Forces and potentials from energy bounds for ¹Σ⁺, ³Σ⁺ and ³Π in BeLiHe⁷⁺ (line, R = 0.5 bohr)

Two electrons move in the continuum around fixed nuclei: Li, Be and He lie on a line in that order, with spacing R, where R = 0.5. In atomic units Ĥ = h₁ + h₂ + 1/r₁₂, with h = −∇²/2 − 3/r_Li − 4/r_Be − 2/r_He. Energies omit the nuclear repulsion, 8/0.5 + 12/0.5 + 6/1 = 46. The point group is C∞v, of whose rotations about the z axis only multiples of 45° are used to sort the states. In each of the sectors ¹Σ⁺ (totally symmetric), ³Σ⁺ and ³Π (transforming like x), the levels are E₀ ≤ E₁ ≤ …, with each multiplet counted once. What does an enclosure of E₀ prove about the exact state?

Bounds are rounded outwards (lower ones and ρ down, upper ones up), and the factor 2λ + 2c − s is rounded up. Relative widths come from the printed numbers.

Certified lower bounds on the levels of h include −18.017 (1σ), −11.153 (2σ), −7.709 (1π), −7.313 (3σ), −5.270 (4σ), −4.553 (2π) and −3.777 (3π). Their sums bound the levels of Ĥ, as the repulsion is positive. Bazley's projection, 1/r₁₂ ≥ (Q r₁₂ Q)⁻¹ with Q spanned by the pairs of 43 orbitals, restores part of it:

sector | some low configurations without repulsion | Bazley's E₀ ≥ | Bazley's E₁ ≥
¹Σ⁺ | (1σ)² −36.034, 1σ 2σ −29.170, 1σ 3σ −25.330 | −33.646 | −27.172
³Σ⁺ | 1σ 2σ −29.170, 1σ 3σ −25.330, 1σ 4σ −23.287 | −27.742 | −24.167
³Π | 1σ 1π −25.726, 1σ 2π −22.570, 1σ 3π −21.794 | −24.432 | −21.671

A normalized ψ of K correlated Gaussians has λ = ⟨Ĥ⟩ and r = (Ĥ − λ)ψ. Even with half its kinetic energy, h is certified to stay above −27. So with T the electrons' kinetic energy and any s > 0, Ĥ + c ≥ (T + s)/2 for c = 54 + s/2. Given ρ ≤ E₁ and μ ≥ ⟨r|(Ĥ + c)⁻¹|r⟩, the weighted Temple inequality bounds λ − E₀ by ε = μ(ρ + c)/(ρ − λ). Where Bazley's bound on E₀ is closer, ε is the distance to that. The part χ of ψ orthogonal to the exact state lies above ρ and has ⟨χ|Ĥ − E₀|χ⟩ ≤ ε, so ‖χ‖² ≤ b = ε/(ρ − λ) and ⟨χ|T|χ⟩ ≤ τ = 2ε + (2λ + 2c − s)b. By hydrogen's inequality ⟨χ|1/r|χ⟩ ≤ ‖χ‖‖∇χ‖, its 1/r₁₂ is at most √(bτ), and its Σ1/r over both electrons twice that. For an operator A ≥ 0, √⟨A⟩ obeys the triangle inequality, so the exact mean lies between the two values (√⟨ψ|A|ψ⟩ ± √⟨χ|A|χ⟩)², once the larger is divided by 1 − b. Each step is rounded outwards, with μ covering the rounding of λ, and each ± has one more unit in its last digit for the rounding of the root before it.

¹Σ⁺ has ρ = −27.172, s = 10 and c = 59. Some smaller bases give:

K | λ | μ | ε | b | τ | √(T in ψ) ± √τ | exact T
32 | −33.4815 | 0.0109 | 0.0550 | 0.00872 | 0.468 | 4.102 ± 0.686 | [11, 24]
64 | −33.48526 | 0.00139 | 0.00701 | 0.00112 | 0.0600 | 4.102 ± 0.246 | [14.8, 19.0]
128 | −33.485703 | 9.66×10⁻⁵ | 0.000487 | 7.72×10⁻⁵ | 0.00415 | 4.1021 ± 0.0646 | [16.3, 17.4]

At K = 256 (56 s), λ = −33.4857349 and μ = 1.01×10⁻⁵. Rounding up, ε = 0.0000510, b = 0.0000510/6.3137349 = 8.08×10⁻⁶, τ = 2·0.0000510 + 41.03·8.08×10⁻⁶ = 0.000434 and √(bτ) = 5.93×10⁻⁵.

A | mean in ψ | its root ± √(bound in χ) | exact mean | relative width
T | 16.82735 | 4.1021 ± 0.0210 | [16.65, 17.01] | 2.1%
1/r₁₂ | 2.426516 | 1.55773 ± 0.00772 | [2.402, 2.451] | 2.0%
Σ1/r_Li | 4.72006 | 2.1726 ± 0.0110 | [4.672, 4.769] | 2.1%
Σ1/r_Be | 7.80128 | 2.7931 ± 0.0110 | [7.74, 7.87] | 1.7%
Σ1/r_He | 3.68716 | 1.9202 ± 0.0110 | [3.645, 3.730] | 2.3%

³Σ⁺ has ρ = −24.167, s = 10 and c = 59. Some smaller bases give:

K | λ | μ | ε | b | τ | √(T in ψ) ± √τ | exact T
32 | −27.712 | 0.0192 | 0.030 | 0.00847 | 0.506 | 4.174 ± 0.713 | [11, 25]
64 | −27.7195 | 0.00232 | 0.0225 | 0.00634 | 0.379 | 4.175 ± 0.617 | [12, 24]
128 | −27.72034 | 0.000190 | 0.00187 | 0.000527 | 0.0315 | 4.175 ± 0.179 | [15.9, 19.0]

At K = 256 (53 s), λ = −27.720402 and μ = 2.15×10⁻⁵. Rounding up, ε = 0.000211, b = 0.000211/3.553402 = 5.94×10⁻⁵, τ = 2·0.000211 + 52.56·5.94×10⁻⁵ = 0.00355 and √(bτ) = 0.000460.

A | mean in ψ | its root ± √(bound in χ) | exact mean | relative width
T | 17.42820 | 4.1747 ± 0.0597 | [16.93, 17.94] | 5.8%
1/r₁₂ | 1.41819 | 1.1909 ± 0.0216 | [1.36, 1.48] | 8.5%
Σ1/r_Li | 5.01426 | 2.2393 ± 0.0305 | [4.87, 5.16] | 5.8%
Σ1/r_Be | 5.96960 | 2.4433 ± 0.0305 | [5.82, 6.13] | 5.2%
Σ1/r_He | 3.82281 | 1.9552 ± 0.0305 | [3.70, 3.95] | 6.5%

³Π has ρ = −21.671, s = 10 and c = 59 (its Gaussians also reach ³Φ, which Bazley's bound puts above −20.007). Some smaller bases give:

K | λ | μ | ε | b | τ | √(T in ψ) ± √τ | exact T
32 | −24.407 | 0.00821 | 0.025 | 0.00914 | 0.591 | 3.704 ± 0.770 | [8, 21]
64 | −24.4106 | 0.00139 | 0.0190 | 0.00694 | 0.449 | 3.705 ± 0.672 | [9, 20]
128 | −24.41108 | 0.000240 | 0.00327 | 0.00120 | 0.0776 | 3.705 ± 0.280 | [11.7, 15.9]

At K = 256 (77 s), λ = −24.411153 and μ = 5.48×10⁻⁵. Rounding up, ε = 0.000747, b = 0.000747/2.740153 = 0.000273, τ = 2·0.000747 + 59.18·0.000273 = 0.0177 and √(bτ) = 0.00220.

A | mean in ψ | its root ± √(bound in χ) | exact mean | relative width
T | 13.7270 | 3.705 ± 0.135 | [12.7, 14.8] | 15%
1/r₁₂ | 1.27160 | 1.1277 ± 0.0471 | [1.16, 1.39] | 18%
Σ1/r_Li | 3.66494 | 1.9144 ± 0.0665 | [3.41, 3.93] | 14%
Σ1/r_Be | 5.57774 | 2.3617 ± 0.0665 | [5.26, 5.90] | 11%
Σ1/r_He | 3.05196 | 1.7470 ± 0.0665 | [2.82, 3.29] | 15%

The total energy E is E₀ ∈ [λ − ε, λ] plus the centres' own 46. The virial theorem gives the force on a uniform stretch, −R dE/dR = E + ⟨T⟩:

state | E | E + ⟨T⟩ | dE/dR | the frame tends to
¹Σ⁺ | [12.5142, 12.5143] | [29.1642, 29.5243] | [−59.05, −58.32] | expand
³Σ⁺ | [18.2793, 18.2796] | [35.2093, 36.2196] | [−72.5, −70.4] | expand
³Π | [21.5881, 21.5889] | [34.2881, 36.3889] | [−72.8, −68.5] | expand

The exact means are ordered (with overlapping ones in braces) as follows.
T: ³Π < {¹Σ⁺, ³Σ⁺}
1/r₁₂: {³Π, ³Σ⁺} < ¹Σ⁺
Σ1/r_Li: ³Π < ¹Σ⁺ < ³Σ⁺
Σ1/r_Be: {³Π, ³Σ⁺} < ¹Σ⁺
Σ1/r_He: ³Π < {¹Σ⁺, ³Σ⁺}